Bounds on the width of the lowest band of a planar rotor in the potential 2 cos 3φ − 3 cos 4φ

A planar rotor has H = (n − g)² + V in units of its rotational constant, with V = 2 cos 3φ − 3 cos 4φ and n = −i d/dφ on functions of period 2π. A flux of g quanta threads its ring. Bound the width of the lowest band, Δ, which is the ground energy at g = ½ minus that at g = 0.

Bounds, including derived ones, are rounded outwards (lower ones down, upper ones up). The relative width of Δ's interval comes from the printed numbers.

Gauging g away makes ψ periodic at g = 0 and antiperiodic at g = ½. Let E₀ be the lowest periodic level, and E₊ and E₋ the lowest even and odd antiperiodic ones, so that Δ = min(E₊, E₋) − E₀. In z = cos φ, V = −24z⁴ + 8z³ + 24z² − 6z − 3. Each of these states has the sign of a known function G, so μₜ = ∫zᵗ Gψ dφ are moments of a positive measure (Handy and Bessis). Write (H − E)Gh = GR, with primes for d/dz. Then ∫GRψ = 0 for h = zᵗ is their recursion, and their Hankel minors are nonnegative.
For E₀, with G = 1 and μ₀ = 1:
  R = (z² − 1)h″ + zh′ + (−24z⁴ + 8z³ + 24z² − 6z − 3 − E)h
  −24μₜ₊₄ + 8μₜ₊₃ + 24μₜ₊₂ − 6μₜ₊₁ + [(t² − 3) − E]μₜ − t(t − 1)μₜ₋₂ = 0
  μ₄ = (−3 − E − 6μ₁ + 24μ₂ + 8μ₃)/24
  μ₅ = (−3 − E − 12μ₁ − 3Eμ₁ + 6μ₂ + 80μ₃)/72
  μ₆ = (−48 − 10E − 66μ₁ − 3Eμ₁ + 231μ₂ − 9Eμ₂ + 98μ₃)/216
  μ₂μ₄ − μ₃² = (−3μ₂ − Eμ₂ − 6μ₁μ₂ + 24μ₂² + 8μ₂μ₃ − 24μ₃²)/24 ≥ 0
For E₊, with G = cos(φ/2) and μ₀ = 1:
  R = (z² − 1)h″ + (2z − 1)h′ + (−24z⁴ + 8z³ + 24z² − 6z − 2.75 − E)h
  −24μₜ₊₄ + 8μₜ₊₃ + 24μₜ₊₂ − 6μₜ₊₁ + [0.25(4t² + 4t − 11) − E]μₜ − tμₜ₋₁ − t(t − 1)μₜ₋₂ = 0
  μ₄ = (−11 − 4E − 24μ₁ + 96μ₂ + 32μ₃)/96
  μ₅ = (−23 − 4E − 33μ₁ − 12Eμ₁ + 24μ₂ + 320μ₃)/288
  μ₆ = (−194 − 40E − 321μ₁ − 12Eμ₁ + 1005μ₂ − 36Eμ₂ + 392μ₃)/864
  μ₂μ₄ − μ₃² = (−11μ₂ − 4Eμ₂ − 24μ₁μ₂ + 96μ₂² + 32μ₂μ₃ − 96μ₃²)/96 ≥ 0
For E₋, with G = sin(φ/2) and μ₀ = 1:
  R = (z² − 1)h″ + (2z + 1)h′ + (−24z⁴ + 8z³ + 24z² − 6z − 2.75 − E)h
  −24μₜ₊₄ + 8μₜ₊₃ + 24μₜ₊₂ − 6μₜ₊₁ + [0.25(4t² + 4t − 11) − E]μₜ + tμₜ₋₁ − t(t − 1)μₜ₋₂ = 0
  μ₄ = (−11 − 4E − 24μ₁ + 96μ₂ + 32μ₃)/96
  μ₅ = (1 − 4E − 33μ₁ − 12Eμ₁ + 24μ₂ + 320μ₃)/288
  μ₆ = (−170 − 40E − 177μ₁ − 12Eμ₁ + 1005μ₂ − 36Eμ₂ + 392μ₃)/864
  μ₂μ₄ − μ₃² = (−11μ₂ − 4Eμ₂ − 24μ₁μ₂ + 96μ₂² + 32μ₂μ₃ − 96μ₃²)/96 ≥ 0

An h with R > 0 contradicts this, and so excludes E. For G = 1 and E = −0.74,
  h = z⁸ − z⁷ − 1.4z⁶ + z⁵ + 2.5z⁴ − 1.4z³ − 1.6z² + 0.34z + 1.3
  h′ = 8z⁷ − 7z⁶ − 8.4z⁵ + 5z⁴ + 10z³ − 4.2z² − 3.2z + 0.34
  h″ = 56z⁶ − 42z⁵ − 42z⁴ + 20z³ + 30z² − 8.4z − 3.2
  R = −24z¹² + 32z¹¹ + 49.6z¹⁰ − 65.2z⁹ − 17.86z⁸ + 39.26z⁷ − 22.036z⁶ − 4.82z⁵ + 17.87z⁴ − 1.276z³ − 3.624z² + 0.1716z + 0.262
R is positive for −1 < z < 1, with minimum 0.028 at z ≈ 0.408. As h > 0 too, the local energy E + R/h exceeds E, and E₀ > −0.74 (Barta).
For G = 1 and E = −0.5,
  h = −z⁸ + z⁷ + 1.3z⁶ − 0.8z⁵ − 2.3z⁴ + 1.2z³ + 1.4z² − 0.13z − 1.13
  h′ = −8z⁷ + 7z⁶ + 7.8z⁵ − 4z⁴ − 9.2z³ + 3.6z² + 2.8z − 0.13
  h″ = −56z⁶ + 42z⁵ + 39z⁴ − 16z³ − 27.6z² + 7.2z + 2.8
  R = 24z¹² − 32z¹¹ − 47.2z¹⁰ + 59.6z⁹ + 12.5z⁸ − 27.7z⁷ + 25.15z⁶ − 3.08z⁵ − 17.57z⁴ + 3.24z³ + 3.36z² − 0.225z + 0.025
R is positive for −1 < z < 1, with minimum 0.021 at z ≈ 0.0323. Here h < 0, so the local energy E + R/h is below E, and E₀ < −0.5.
For G = sin(φ/2) and E = −0.64,
  h = z⁸ − z⁷ − z⁶ + 1.4z⁵ + 2z⁴ − 2.1z³ − 1.33z² + 0.85z + 1.59
  h′ = 8z⁷ − 7z⁶ − 6z⁵ + 7z⁴ + 8z³ − 6.3z² − 2.66z + 0.85
  h″ = 56z⁶ − 42z⁵ − 30z⁴ + 28z³ + 24z² − 12.6z − 2.66
  R = −24z¹² + 32z¹¹ + 40z¹⁰ − 71.6z⁹ + 15.09z⁸ + 60.11z⁷ − 48.17z⁶ − 18.394z⁵ + 22.1z⁴ + 0.331z³ − 2.4137z² + 0.3065z + 0.1551
R is positive for −1 < z < 1. Also h > 0, so E₋ > −0.64.
For G = sin(φ/2) and E = −0.48,
  h = −z⁸ + z⁷ + z⁶ − z⁵ − 2z⁴ + 2z³ + 1.42z² − 0.66z − 1.576
  h′ = −8z⁷ + 7z⁶ + 6z⁵ − 5z⁴ − 8z³ + 6z² + 2.84z − 0.66
  h″ = −56z⁶ + 42z⁵ + 30z⁴ − 20z³ − 24z² + 12z + 2.84
  R = 24z¹² − 32z¹¹ − 40z¹⁰ + 62z⁹ − 11.73z⁸ − 48.27z⁷ + 42.65z⁶ + 23.47z⁵ − 15.836z⁴ − 5.508z³ + 1.4326z² + 0.4742z + 0.07752
R is positive for −1 < z < 1, with minimum 0.0066 at z ≈ −0.948. Here h < 0, so the local energy E + R/h is below E, and E₋ < −0.48.
Together these prove only E₋ − E₀ < 0.26. The table has the best bounds found as more moments are used, each with an exactly checked h. Diagonalization guides the search for E.

moments up to | E₀ | E₊ | E₋ | Δ | seconds
z⁴ | [−5.03, 4.59] | [−4.77, 4.82] | [−4.77, 4.83] | ≤ 9.85 | 0.1
z⁶ | [−4.30, 2.33] | [−2.85, 2.29] | [−3.02, 3.75] | ≤ 6.59 | 0.09
z⁸ | [−1.61, 0.03] | [−0.49, 0.54] | [−1.42, 0.31] | ≤ 1.92 | 0.1
z¹⁰ | [−1.23, 0.03] | [−0.23, 0.07] | [−0.96, −0.03] | ≤ 1.2 | 0.1
z¹² | [−0.71, −0.54] | [−0.088, −0.060] | [−0.63, −0.50] | ≤ 0.21 | 0.1
z¹⁶ | [−0.6279, −0.6243] | [−0.07499, −0.07460] | [−0.5697, −0.5675] | [0.0546, 0.0604] | 0.2
z²⁰ | [−0.626143, −0.626105] | [−0.0748128, −0.0748091] | [−0.568633, −0.568611] | [0.057472, 0.057532] | 0.3

The last interval for Δ has a width of 0.0010 times its midpoint. At g = ½ the ground state is odd about φ = 0 in this gauge, and the first excitation energy lies in [0.4937982, 0.4938239].

The same method gives Δ as the moment of inertia is scaled, with V and the unit of energy kept.

factor | Δ
0.5 | [0.36494, 0.36545]
1 | [0.057472, 0.057532]
2 | [0.000385800, 0.000385834]
3 | [0.00000450518, 0.00000450617]